Stark shift of 1,3,4-oxadiazole at 120 kV/cm

Treat 1,3,4-oxadiazole (SMILES c1nnco1) as a rigid rotor with principal axes a, b and c, ignoring nuclear spin. Its calculated dipole (B3LYP/def2-SVPD) is 3.18 D along the a axis. With no angular momentum about the field, a state is a function of the field's direction n = (x, y, z) in the frame (a, b, c). In GHz, with its rounded rotational constants, a coupling of 0.5034 per D·kV/cm and L = −i n×∇ on the unit sphere,

H = 10.38 L_x² + 10.29 L_y² + 5.168 L_z² − 192x.

Bound its lowest eigenvalue E, and how well 120 kV/cm orients the dipole. All claims are about this model, not about experiment.

Bounds, including derived ones and any figure marked "at least", are rounded outwards (lower ones down, upper ones up). Gaps and percentages come from the printed bounds.

The field term alone gives E ≥ −192. To use the kinetic energy, take Barta's bound E ≥ min Hψ/ψ with ψ = exp(k·n). The linear part of this local energy is (15.458k_x − 192)x, when k_y = k_z = 0, and the rest is −10.38(n×k)_x² − 10.29(n×k)_y² − 5.168(n×k)_z². Cancelling the linear part, with k ≈ (12.4, 0, 0), proves E ≥ −1588, worse than before. The better choice k = (2.9, 0, 0) has

Hψ/ψ ≈ −147.172x − 43.463y² − 86.539z².

Add 86.54(x² + y² + z² − 1), which is zero, and complete the squares:

86.54(x − 0.8503)² + 43.08y² + 0.0011z² − 149.111.

Done in exact fractions, this gives E ≥ −149.12.

From above, k = (3.5, 0, 0) has |⟨n⟩| = coth 2|k| − 1/(2|k|) = 0.8571445, with |k| = 3.500000, and energy (0.8571445/3.500000)(7.729·3.5² − 192·3.5). Hence E ≤ −141.38.

For a convergent ladder, keep the spherical harmonics up to J, and within the rest replace the field term by its minimum, −192. That lowers H and leaves only shell J + 1 coupled; higher shells lie above 5.168(J + 2)(J + 3) − 192. At J = 0 the coupled levels solve E = −192²/[3(−176.5 − E)], the rest of shell 1 lies at −176.5 and −171.3, and the bound is the least of all these.

J | lower | Ritz (upper) | gap/|E| | time
0 | −230 | 0 | 162% | 4 ms
1 | −207 | −103 | 73% | 5 ms
2 | −175 | −132 | 30% | 6 ms
3 | −147.8 | −140.1 | 5.4% | 6 ms
4 | −142.19 | −141.64 | 0.39% | 6 ms
5 | −141.870 | −141.838 | 0.023% | 9 ms
6 | −141.8550 | −141.8536 | 0.00099% | 9 ms
7 | −141.85443 | −141.85437 | 4.2×10⁻⁵% | 10 ms
8 | −141.85441 | −141.85440 | 7.0×10⁻⁶% | 20 ms

So the exponentials miss E by 5.1% from below and 0.33% from above, and the ladder passes them at J = 3 and J = 4. Second-order perturbation theory, −(192²/15.458)/3 = −795, is too low by at least 650. Harmonic libration about the field, with quanta 44.55 and 62.86, gives half their sum less 192, or −138.3, too high by at least 3.5.

E is concave in the field, and its slope against the relative field is −192⟨cos⟩, for the angle between dipole and field. At 118.8 and 121.2 kV/cm it is at least −140.2045 and −143.5058, against at most −141.8544 midway. So (−140.2045 + 141.8544)/0.01 ≤ 192⟨cos⟩ ≤ (−141.8544 + 143.5058)/0.01, and for 1,3,4-oxadiazole ⟨cos⟩ lies in [0.85932, 0.86011]. The next eigenvalue of this H, 15.458 above E without a field, lies in [−93.31906, −93.31902] by the last row's matrices, which is 48.5353 to 48.5354 above it.

Gaps and ratios use the printed bounds unless stated. Intermediate decimals and uncertified values are each rounded from full precision. The comparisons with E use the table's best bounds, which are tighter than the worked exponentials'.